Delsarte–Yudin bounds for 10 particles on a circle with the flat-topped repulsion exp(−(r/0.8)⁴)

N = 10 classical particles lie on the unit circle in ℝ², and r is the chord between two. The energy E sums exp(−(r/0.8)⁴) over all 45 pairs, and E₀ is its minimum. Particles may coincide.

Bounds are rounded outwards (lower ones down, upper ones up). Gaps and the slack on the trial come from the printed bounds, and shares of the slack are rounded so that they add up.

Write exp(−(r/0.8)⁴) as f(t), with t = x·y = 1 − r²/2. For a pair at the angle θ put P_k(t) = cos kθ. By the addition theorem, each structure factor S_k = 1 + (1/5) Σ_pairs P_k(t) is a sum of squares. For h = Σ c_k P_k,
E = 50 c₀ − 5 h(1) + Σ_pairs (f − h) + 5 Σ_(k≥1) c_k S_k,
so E₀ ≥ 50 c₀ − 5 h(1) if h ≤ f and c₁, c₂, … ≥ 0. Numerically f = 0.238 + 0.422 P₁ + 0.288 P₂ + 0.134 P₃ + 0.0168 P₄ − 0.0381 P₅ − 0.0420 P₆ − 0.0230 P₇ + … The negative P₅ term rules out h = f.

Linear programs find h, and interval arithmetic proves h ≤ f. The dual optimum (uncertified) gives a particle w partners at each contact point t, and its first negative S_k shows the least degree worth trying next. Up to degree 1 nothing beats h = 0 noticeably.
degree | t (w) with w ≥ 0.01 | f(t) | lower bound | next S_k ≤ −0.002 (k ≤ 30) | seconds
2 | −1 (3.2), 0.375 (5.8) | <10⁻¹², 0.022 | 0.64 | S₃ = −7.5 | 0.05
3 | −0.742 (4.6), 0.532 (4.1), 1 (0.29) | <10⁻¹², 0.118, 1 | 3.83 | S₄ = −5.8 | 0.04
4 | −1 (1.6), −0.54 (3.3), 0.463 (3.4), 1 (0.74) | <10⁻¹², 9×10⁻¹¹, 0.06, 1 | 4.746 | S₇ = −1.5 | 0.04
7 | −0.986 (1.7), −0.52 (3.2), 0.469 (3.4), 1 (0.74) | <10⁻¹², 2×10⁻¹⁰, 0.064, 1 | 4.757 | S₈ = −1.4 | 0.05
9 | −0.996 (1.7), −0.529 (3), −0.279 (0.3), 0.489 (3.3), 1 (0.7) | <10⁻¹², 1×10⁻¹⁰, 1×10⁻⁷, 0.078, 1 | 4.780 | S₁₀ = −0.62 | 0.06
12 | −1 (1.7), −0.5 (3.3), 0.5 (3.3), 1 (0.67) | <10⁻¹², 3×10⁻¹⁰, 0.087, 1 | 4.783 | – | 0.1

The best of 300 descents puts the particles on 5 sites, to within r = 0.02: 5 sites holding 2. Pairs of sites lie at t = −0.809 (×5), 0.309 (×5). Its S_k start 0, 0, 0, 0, 10, 0, 0. Its verified energy gives 4.783 ≤ E₀ ≤ 5.189. Relative to the upper bound, the gap is 88% at degree 2, 26% at 3, 8.5% at 4, 8.3% at 7, 7.9% at 9 and 7.8% at 12.

A short certificate is exactly
h = 0.1944 + 0.362 P₁ + 0.265 P₂ + 0.138 P₃ + 0.04 P₄,
with h ≤ f proved on 15 subintervals. It has h(1) = 0.9994 against f(1) = 1, so E₀ ≥ 4.723. Its slack on the trial is 0.466. From unrounded values, the S_k supply under 0.1% of that. The table shares out the rest, assigning the trial's pairs to the nearest local minimum of f − h.
t | P₁, P₂, P₃, P₄ | f | h | pairs | share of slack
−1 | −1, 1, −1, 1 | <10⁻¹² | −0.0006 | 20 | 27.0%
−0.53 | −0.53, −0.438, 0.994, −0.616 | 1×10⁻¹⁰ | −0.0010 | 0 | 0%
0.462 | 0.462, −0.573, −0.992, −0.343 | 0.0592 | 0.0592 | 20 | 72.4%
1 | 1, 1, 1, 1 | 1.0000 | 0.9994 | 5 | 0.6%

The same h gives E₀ ≥ 0.0972N² − 0.4997N for every N.
N | lower | trial's sites × occupancy | upper
8 | 2.223 | 2×2 + 4×1 | 2.793
9 | 3.375 | 3×2 + 3×1 | 3.982
10 | 4.723 | 5×2 | 5.189
11 | 6.264 | 5×2 + 1×1 | 6.622
12 | 8.0004 | 6×2 | 8.0890

Must particles come close? If all pairs have r ≥ r₀, h ≤ f is only needed there, and degree 30 gives E ≥ 4.820 for r₀ = 0.05, E ≥ 4.925 for r₀ = 0.1 and E ≥ 5.286 for r₀ = 0.2. The last exceeds the upper bound, so every ground state has a pair with r < 0.2.